Boundary terms in a cluster bound for the Hubbard model on the triangular necklace at n = 5/3

Spin-½ electrons move on an infinite one-dimensional lattice with sites A, B and C in each cell. Each cell's bonds, with the far end's cell offset in brackets, are of three types:
  α (in triangles): A–B, A–C
  β (in triangles): B–C
  γ (backbone): A–A(1)
Coordination numbers are 4 for A, and 2 for B and C.

  H = −Σ_bonds t T_ij + Σ_sites U d_i,

with T_ij = Σ_σ (c†_iσ c_jσ + h.c.), n_i = n_i↑ + n_i↓ and d_i = n_i↑ n_i↓. Here t = 1 and U = 6. There are n = 5/3 electrons per site, or 5 per cell, and e is the ground-state energy per site.

Take the cluster A0 B0 C0 A1 B1, with sites numbered 1 to 5 in that order. Sites are named by position, so B1 is site B of cell 1. Which equalities between the means of equivalent operators raise its lower bound on e most, starting from equal weights?

Bounds are rounded outwards (lower ones down, upper ones up). Gaps and percentages come from the printed numbers.

Averaging a ground state over the lattice's symmetries keeps its energy and gives equivalent terms equal means. The equivalent sites are B ~ C. So if a cluster operator h has the same total coefficient, for each type of term, as one cell of H − μ Σ n_i, then 3e − 5μ = ⟨h⟩, which is at least the lowest level λ of h over all sectors of particle number and Sᶻ. Each bound has its own best μ, and a cluster's means refer to a mixture of the lowest states of h with the right density. The cluster has the bonds α 12 13 45, β 23, γ 14. Equal weights give
  h = −(2/3)(T_12 + T_13 + T_45) − (T_14 + T_23) + 3(d_1 + d_4) + 4(d_2 + d_3 + d_5) − μ[0.5(n_1 + n_4) + (2/3)(n_2 + n_3 + n_5)],
and e ≥ 3.3114 at μ ≈ 7.50. The largest sector has 100 states. Some of the means that should agree are (uncertified)
  d_1 0.554, d_4 0.582;
  d_2 0.612, d_3 0.612, d_5 0.924;
  T_12 0.232, T_13 0.232, T_45 0.356;
  n_1 1.554, n_4 1.582;
  n_2 1.612, n_3 1.612, n_5 1.924.

Upper bounds come from trial states. Uncorrelated sites, filled at random so as to minimize just the on-site terms, have energy 4. A Hartree–Fock state (local spins up to 0.20, a net spin of 0.17 per site) gives e ≤ 3.5054. Matrix-product states of bond dimension 16 and 40 give e ≤ 3.4820 and 3.4733. A gap is the distance from a lower bound to 3.4733, relative to the energy 4 − 3.4733 = 0.5267 gained over the uncorrelated sites.

If operators F and G are equivalent in the lattice, a multiple of F − G may be added to h, and the best one forces ⟨F⟩ = ⟨G⟩. We write S_i for the spin at i, X_ij = Σ_σ (c†_iσ c_jσ + h.c.) n_i,−σ, S_ij = ½ c†_i σ c_j + h.c. (σ being the Pauli matrices) and R_kij = c†_k↑ c†_k↓ (c_i↓ c_j↑ + c_j↓ c_i↑) + h.c. For the five types of operator whose means disagree most, among simple ones on up to three orbitals, imposing just the most violated relation gives
  n_1 n_4 n_5 − n_1 n_3 n_4, with mean 0.631: e ≥ 3.3259;
  n_4 n_5 − n_1 n_3, with mean 0.519: e ≥ 3.3207;
  n_4 d_5 − n_1 d_3, with mean 0.492: e ≥ 3.3262;
  n_1 d_5 − n_4 d_3, with mean 0.448: e ≥ 3.3270;
  n_1 n_5 − n_3 n_4, with mean 0.420: e ≥ 3.3211.
Each step below makes such trials and keeps the best, reoptimizing all coefficients. An arrow is a translation, and ~ another symmetry.
step | F | G | their sites | ⟨F⟩, ⟨G⟩ before | both after | lower bound | its rise as a share of the starting gap
1 | n_1 d_5 | n_4 d_3 | A0 B1 ~ A1 C0 | 1.403, 0.955 | 1.177 | 3.3270 | 10%
2 | n_1 T_34 | n_4 T_15 | A0 C0 A1 ~ A1 A0 B1 | −0.315, −0.986 | −0.853 | 3.3420 | 9.3%
3 | n_5 T_24 | n_2 T_15 | B1 B0 A1 ~ B0 A0 B1 | −0.208, −1.000 | −0.575 | 3.3475 | 3.4%
4 | n_4 n_5 | n_1 n_2 | A1 B1 → A0 B0 | 2.883, 2.211 | 2.459 | 3.3557 | 5.1%
5 | n_3 T_45 | n_5 T_13 | C0 A1 B1 ~ B1 A0 C0 | 1.086, 0.764 | 1.009 | 3.3608 | 3.2%
6 | X_54 | X_21 | B1 A1 → B0 A0 | 0.562, 0.325 | 0.588 | 3.3671 | 3.9%
7 | X_41 | X_14 | A1 A0 ~ A0 A1 | 0.876, 0.840 | 0.858 | 3.3688 | 1.1%
8 | X_43 | X_42 | A1 C0 ~ A1 B0 | −0.370, −0.410 | −0.388 | 3.3702 | 0.9%
9 | R_214 | R_514 | B0 A0 A1 ~ B1 A0 A1 | −0.011, −0.047 | −0.027 | 3.3708 | 0.4%
10 | n_4 S_1·S_2 | n_1 S_4·S_5 | A1 A0 B0 ~ A0 A1 B1 | −0.057, −0.070 | −0.063 | 3.3709 | 0.1%
11 | n_1 T_45 | n_4 T_12 | A0 A1 B1 ~ A1 A0 B0 | 0.889, 0.884 | 0.886 | 3.3709 | 0%
12 | S_1·S_24 | S_1·S_34 | A0 B0 A1 ~ A0 C0 A1 | −0.193, −0.196 | −0.193 | 3.3710 | 0.1%

Steps 1, 2, 3, 4, 5, 6, 7, 8, 9, 10, 11 and 12 bring in operators that h did not contain. Rounded to three decimals, the final certificate, at μ = 7.134, adds to h
  0.137(n_1 d_5 − n_4 d_3) − 0.201(n_1 T_34 − n_4 T_15) − 0.042(n_5 T_24 − n_2 T_15) + 0.278(n_4 n_5 − n_1 n_2) + 0.208(n_3 T_45 − n_5 T_13) + 0.309(X_54 − X_21) + 0.392(X_41 − X_14) + 0.192(X_43 − X_42) + 0.105(R_214 − R_514) + 0.199(n_4 S_1·S_2 − n_1 S_4·S_5) + 0.128(n_1 T_45 − n_4 T_12) + 0.083(S_1·S_24 − S_1·S_34).
With 0, 1, 2, … electrons the lowest levels are about 0.00, −6.17, −11.77, −16.83, −20.64, −23.76, −25.16, −25.557, −25.557, −25.557, −24.80. The proved minimum gives e ≥ [−25.5572 + 7.134 × 5]/3 ≥ 3.3709. A separate certificate, not shown, has less rounded coefficients, and its own minimum over all particle numbers gives 3.3710.

Optimizing the weights of H's terms imposes 8 relations and gives 3.3683. Whole families, with P_ij = c†_i↑ c†_i↓ c_j↓ c_j↑ + h.c. and Y_ij = Σ_σ (c†_iσ c_jσ + h.c.)(n_i,−σ − n_j,−σ)², add to that:
family | more relations | lower bound | share of that gap closed
+ n_k T_ij | 14 | 3.3711 | 2.7%
+ d_k T_ij | 14 | 3.3711 | 2.7%
+ X_ij | 12 | 3.3709 | 2.5%
+ n_i d_j | 12 | 3.3706 | 2.2%
+ n_k n_i n_j | 4 | 3.3705 | 2.1%
+ S_k·S_ij | 14 | 3.3703 | 1.9%
+ R_kij | 14 | 3.3703 | 1.9%
+ S_i·S_j | 4 | 3.3702 | 1.8%
+ n_k S_i·S_j | 14 | 3.3702 | 1.8%
+ d_k S_i·S_j | 14 | 3.3702 | 1.8%
+ d_i d_j | 4 | 3.3702 | 1.8%
+ n_i n_j | 4 | 3.3698 | 1.4%
+ Y_ij | 4 | 3.3691 | 0.8%
+ T_ij | 2 | 3.3686 | 0.3%
+ the families on up to two orbitals together | 46 | 3.3710 | 2.6%
+ the families on up to three orbitals together | 134 | 3.3711 | 2.7%
The first eight families' largest mismatches at the optimized weights are n_4 T_15 −0.830 against n_1 T_34 −0.884; d_4 T_15 −0.279 against d_1 T_24 −0.321; X_15 −0.371 against X_43 −0.399; n_5 d_1 0.609 against n_2 d_4 0.600; n_1 n_4 n_5 2.698 against n_1 n_2 n_4 2.667; S_1·S_24 −0.181 against S_4·S_15 −0.204; R_412 −0.131 against R_145 −0.147; S_3·S_4 −0.045 against S_1·S_5 −0.055.
The family P_ij, with four relations, gains next to nothing alone and has no row. The last row took 0.4 s from a warm start, and the twelve chosen relations reach 99.8% of its gain over their starting point.

The gap 0.1022 of the best bound splits among the terms of H by the difference of their uncertified means:
term | coefficient per site | mean in the bound | in the best trial state | part of the gap
d_i on A | 2 | 0.3237 | 0.5035 | 0.360
d_i on B and C | 4 | 0.8679 | 0.7566 | −0.445
T_ij on α bonds | −2/3 | 0.6039 | 0.3755 | 0.152
T_ij on β bonds | −1/3 | −0.2541 | 0.1936 | −0.149
T_ij on γ bonds | −1/3 | 1.2897 | 0.7367 | 0.184

Result: 3.3711 ≤ e ≤ 3.4733, a gap of 19%. The lower bound comes from adding the family n_k T_ij, by a separate certificate that is not shown. The best mean-field energy found, 3.5054, is too high by 0.0321 to 0.1343.